A lower bound worked in full for CaNC with Ca–N–C at 105°, (3e, 4o)

The model geometry is linear, with these bond lengths in Å: Ca–N 2.18; C–N 1.18. From there the angle Ca–N–C is set to 105°. H is the Coulomb Hamiltonian of 3 electrons in the 4 natural orbitals of a ²A′ CASSCF/cc-pVDZ solution, with 15 inner orbitals (13 a′, 2 a″) kept full.

Orbitals (Cs labels; main atomic weights; outer means beyond the valence shells):
1 (a″): π(C–N); N 2p 62%, C 2p 37%
2 (a′): on Ca; Ca 4s 79%, Ca 4p 17%
3 (a″): π*(C–N); C 2p 60%, N 2p 38%
4 (a″): outer

With E_pq = Σ_σ a†_pσ a_qσ, and leaving out the constant energy of the nuclei and inner orbitals, H = Σ h_pq E_pq + ½ Σ (pq|rs)(E_pq E_rs − δ_qr E_ps). The integrals below, rounded to whole millihartrees (mEh), define this finite model, whose lower bounds say nothing about the continuum. Those not related to them by permutation symmetry are zero.
h₁₁ = −1124, h₂₂ = −518, h₃₃ = −675, h₄₄ = −197, h₁₃ = −82, h₁₄ = −95, h₃₄ = 46
(11|11) = 519, (22|22) = 239, (33|33) = 555, (44|44) = 399, (11|22) = 148, (11|33) = 517, (11|44) = 439, (22|33) = 143, (22|44) = 156, (33|44) = 430
(13|13) = 146, (14|14) = 78, (24|24) = 2, (34|34) = 44
(11|13) = 69, (11|14) = 106, (11|34) = 11, (12|24) = −1, (13|14) = 9, (13|22) = 9, (13|33) = 42, (13|34) = 57, (13|44) = 55, (14|22) = −4, (14|33) = 119, (14|34) = 9, (14|44) = 72, (22|34) = 1, (33|34) = 1, (34|44) = 4

Enclose its lowest doublet energy E by a trial state and a certificate short enough to check.

Energy bounds are rounded outwards (lower ones down, upper ones up), and floors on eigenvalues and the certificate's constant are rounded down. Gaps come from the printed energies.

The determinant Φ with occupations |2100⟩ has E₀ = 2h₁₁ + h₂₂ + (11|11) + 2(11|22) = −1951. These orthogonal functions have its spin:
E₃₁²Φ/2, with coupling to Φ (13|13) = 146, lies −2h₁₁ + 2h₃₃ − (11|11) + (33|33) − 2(11|22) + 2(22|33) = 924 above it
E₄₁²Φ/2, with coupling to Φ (14|14) = 78, lies −2h₁₁ + 2h₄₄ − (11|11) + (44|44) − 2(11|22) + 2(22|44) − (24|24) = 1748 above it
On Φ and these, H − E₀ has the lower triangle [0; 146, 924; 78, 44, 1748]. The coefficients 1, −0.15, −0.04 give E ≤ −1951 − 25.9252/1.0241 ≤ −1976.31. Full CI, which is numerically exact, gives E ≤ −1976.321, so the correlation energy E₀ − E is 25.321 mEh.

On 3 electrons, H is a sum over pairs of K = (h + h′)/2 + v, where h and h′ act on the pair's two electrons and v is their repulsion. A doublet has on average 1.5 singlet and 1.5 triplet pairs. Each costs at least K's lowest eigenvalue for its spin (the D condition). The normalized pair 11 has 2×(−1124)/2 + 519 = −605.0, and 12 has (−1124 − 518)/2 + 148 ± 0. Here are K's blocks, as rounded lower triangles, each with a floor on its eigenvalues that was proved by exact elimination.
Singlet 11, 13, 14, 22, 33, 34, 44: [−605.0; 39.6, −236.5; 82.7, 43.0, −143.5; 0, 0, −1.4, −279.0; 146.0, 1.4, 80.6, 0, −120.0; 12.7, 128.5, 23.0, 0, 33.9, 38.0; 78.0, 12.7, 34.6, 2.0, 44.0, 38.2, 202.0] ≥ −659.4
Singlet 12, 23, 24: [−673.0; −32.0, −453.5; −52.5, 24.0, −199.5] ≥ −682.5
Triplet 12, 23, 24: [−673.0; 32.0, −453.5; 50.5, 24.0, −203.5] ≥ −682.2
Triplet 13, 14, 34: [−528.5; 25.0, −299.5; −14.5, 5.0, −50.0] ≥ −531.7
So E ≥ −1.5×682.5 − 1.5×682.2 ≥ −2047.1, a gap of 280% of the correlation energy.

Holes give the Q condition. The full shell has the Fock elements F₁₁ = −1124 + 519 + 2×148 + 2×517 − 146 + 2×439 − 78 = 1379, F₂₂ = −518 + 239 + 2×148 + 2×143 + 2×156 − 2 = 613, F₃₃ = −675 + 555 + 2×517 − 146 + 2×143 + 2×430 − 44 = 1870, F₄₄ = −197 + 399 + 2×439 − 78 + 2×156 − 2 + 2×430 − 44 = 2128, F₁₃ = 148, F₁₄ = 257 and F₃₄ = 66, and the energy tr(h + F) = 3476. Its 5 holes have −F for h and the same repulsion, and form 4 singlet and 6 triplet pairs.
Singlet 11, 13, 14, 22, 33, 34, 44: [−170.5; 45.3, −149.3; 59.0, 3.5, −359.8; 0, 0, −1.4, −67.5; 146.0, 7.1, 80.6, 0, −380.0; 12.7, 111.8, 27.0, 0, −21.9, −525.5; 78.0, 12.7, 11.0, 2.0, 44.0, −17.7, −665.0] ≥ −681.6
Singlet 12, 23, 24: [−350.0; −28.0, −477.8; −69.3, −15.5, −527.3] ≥ −558.4
Triplet 12, 23, 24: [−350.0; 28.0, −477.8; 67.3, −15.5, −531.3] ≥ −560.5
Triplet 13, 14, 34: [−441.3; −14.5, −515.8; 2.3, 9.0, −613.5] ≥ −614.4
So E ≥ 3476 − 4×681.6 − 6×614.4 = −2936.8, a gap of 3793%.

Subtracting squares first does better. Let γ_pq = ⟨E_pq⟩ and Γ_pq,rs = Σ_στ ⟨a†_pσ a†_qτ a_sτ a_rσ⟩ = Γ_qp,sr = Γ_rs,pq in a real state, so that ⟨H⟩ = Σ h_pq γ_pq + ½ Σ (pr|qs) Γ_pq,rs. ‖B‖² is ⟨B†B⟩ summed over any spin components, P†_pq = a†_p↑a†_q↓ + a†_q↑a†_p↓ (one term if p = q), and σ_pq = a†_p σ a_q with Pauli's matrices.
s₁ = ‖P†₁₁ + 0.15P†₃₃ + 0.13P†₁₃ + 0.04P†₄₄‖² = 1.0579 − 1.0169γ₁₁ − 0.0394γ₃₃ − 0.0016γ₄₄ − 0.299γ₁₃ + 0.5Γ₁₁,₁₁ + 0.0169Γ₁₃,₁₃ + 0.0169Γ₁₃,₃₁ + 0.01125Γ₃₃,₃₃ + 0.0008Γ₄₄,₄₄ + 0.26Γ₁₁,₁₃ + 0.15Γ₁₁,₃₃ + 0.04Γ₁₁,₄₄ + 0.039Γ₁₃,₃₃ + 0.0104Γ₁₃,₄₄ + 0.006Γ₃₃,₄₄
s₂ = ‖σ₁₄ − 0.21σ₁₁ − 0.04σ₄₁‖² = 0.1371γ₁₁ + 3γ₄₄ − 1.26γ₁₄ − 0.1323Γ₁₁,₁₁ − 2.0032Γ₁₄,₁₄ − 1.0016Γ₁₄,₄₁ + 1.2096Γ₁₁,₁₄ + 0.24Γ₁₁,₄₄
s₃ = ‖σ₁₁ + 0.21σ₁₄ − 0.01σ₄₁‖² = 3.0003γ₁₁ + 0.1323γ₄₄ + 1.26γ₁₄ − 3Γ₁₁,₁₁ − 0.0884Γ₁₄,₁₄ − 0.0442Γ₁₄,₄₁ − 1.2Γ₁₁,₁₄ + 0.0126Γ₁₁,₄₄
s₄ = ‖E₁₃ + 0.37E₁₄ + 0.16E₃₁‖² = 0.0256γ₁₁ + γ₃₃ + 0.1369γ₄₄ + 0.74γ₃₄ + 1.0256Γ₁₃,₃₁ + 0.1369Γ₁₄,₄₁ + 0.32Γ₁₁,₃₃ + 0.1184Γ₁₁,₃₄ + 0.74Γ₁₃,₄₁

In ⟨H⟩ − 428.1s₁ − 187.8s₂ − 25.4s₃ − 125.4s₄, these coefficients change:
constant: −1.0579×428.1 ≥ −452.89
γ₁₁: −1124 + 1.0169×428.1 − 0.1371×187.8 − 3.0003×25.4 − 0.0256×125.4 ≈ −793.83
γ₃₃: −675 + 0.0394×428.1 − 125.4 ≈ −783.53
γ₄₄: −197 + 0.0016×428.1 − 3×187.8 − 0.1323×25.4 − 0.1369×125.4 ≈ −780.24
γ₁₃: −164 + 0.299×428.1 ≈ −36
γ₁₄: −190 + 1.26×187.8 − 1.26×25.4 ≈ 14.62
γ₃₄: 92 − 0.74×125.4 ≈ −0.8
Γ₁₁,₁₁: 259.5 − 0.5×428.1 + 0.1323×187.8 + 3×25.4 ≈ 146.5
Γ₁₃,₁₃: 517 − 0.0169×428.1 ≈ 509.77
Γ₁₃,₃₁: 146 − 0.0169×428.1 − 1.0256×125.4 ≈ 10.15
Γ₁₄,₁₄: 439 + 2.0032×187.8 + 0.0884×25.4 ≈ 817.45
Γ₁₄,₄₁: 78 + 1.0016×187.8 + 0.0442×25.4 − 0.1369×125.4 ≈ 250.06
Γ₃₃,₃₃: 277.5 − 0.01125×428.1 ≈ 272.68
Γ₄₄,₄₄: 199.5 − 0.0008×428.1 ≈ 199.16
Γ₁₁,₁₃: 138 − 0.26×428.1 ≈ 26.69
Γ₁₁,₁₄: 212 − 1.2096×187.8 + 1.2×25.4 ≈ 15.32
Γ₁₁,₃₃: 146 − 0.15×428.1 − 0.32×125.4 ≈ 41.66
Γ₁₁,₃₄: 18 − 0.1184×125.4 ≈ 3.15
Γ₁₁,₄₄: 78 − 0.04×428.1 − 0.24×187.8 − 0.0126×25.4 ≈ 15.48
Γ₁₃,₃₃: 84 − 0.039×428.1 ≈ 67.3
Γ₁₃,₄₁: 18 − 0.74×125.4 ≈ −74.8
Γ₁₃,₄₄: 18 − 0.0104×428.1 ≈ 13.55
Γ₃₃,₄₄: 44 − 0.006×428.1 ≈ 41.43
Sharing each, unrounded, among its equal moments gives new integrals, and a new K.
Singlet 11, 13, 14, 22, 33, 34, 44: [−500.84; 6.15, −268.76; 16.00, −26.60, 280.47; 0, 0, −1.41, −279.00; 41.66, 34.86, 80.61, 0, −238.17; 2.23, 179.66, 55.00, 0, 1.13, −307.89; 15.48, 9.58, 106.99, 2.00, 41.43, 5.38, −381.93] ≥ −508.04
Singlet 12, 23, 24: [−507.92; 0.00, −507.77; −1.34, 0.80, −491.12] ≥ −508.05
Triplet 12, 23, 24: [−507.92; 0.00, −507.77; −0.66, 0.80, −495.12] ≥ −507.97
Triplet 13, 14, 34: [−289.07; 48.20, −219.65; −65.66, 37.00, −395.89] ≥ −440.63
So E ≥ −452.89 − 1.5×508.05 − 1.5×507.97 = −1976.92, a gap of 2.4%, and with the short trial state −1976.92 ≤ E ≤ −1976.31.

What each square buys, with the weights optimized afresh each time:
square | E ≥ with those up to it | E ≥ with all but it
s₁ | −2019.2 | −2047.0
s₂ | −1996.6 | −2014.0
s₃ | −1980.5 | −1994.3
s₄ | −1976.9 | −1980.5

A semidefinite program over all squares of aa, a†a† and a†a (DQG) certifies −1976.326 (a gap of 0.020%, in 0.02 s). Adding T1 and T2′, the sums of two squares of cubic operators whose three-electron terms cancel, gives −1976.322 (exact but for rounding).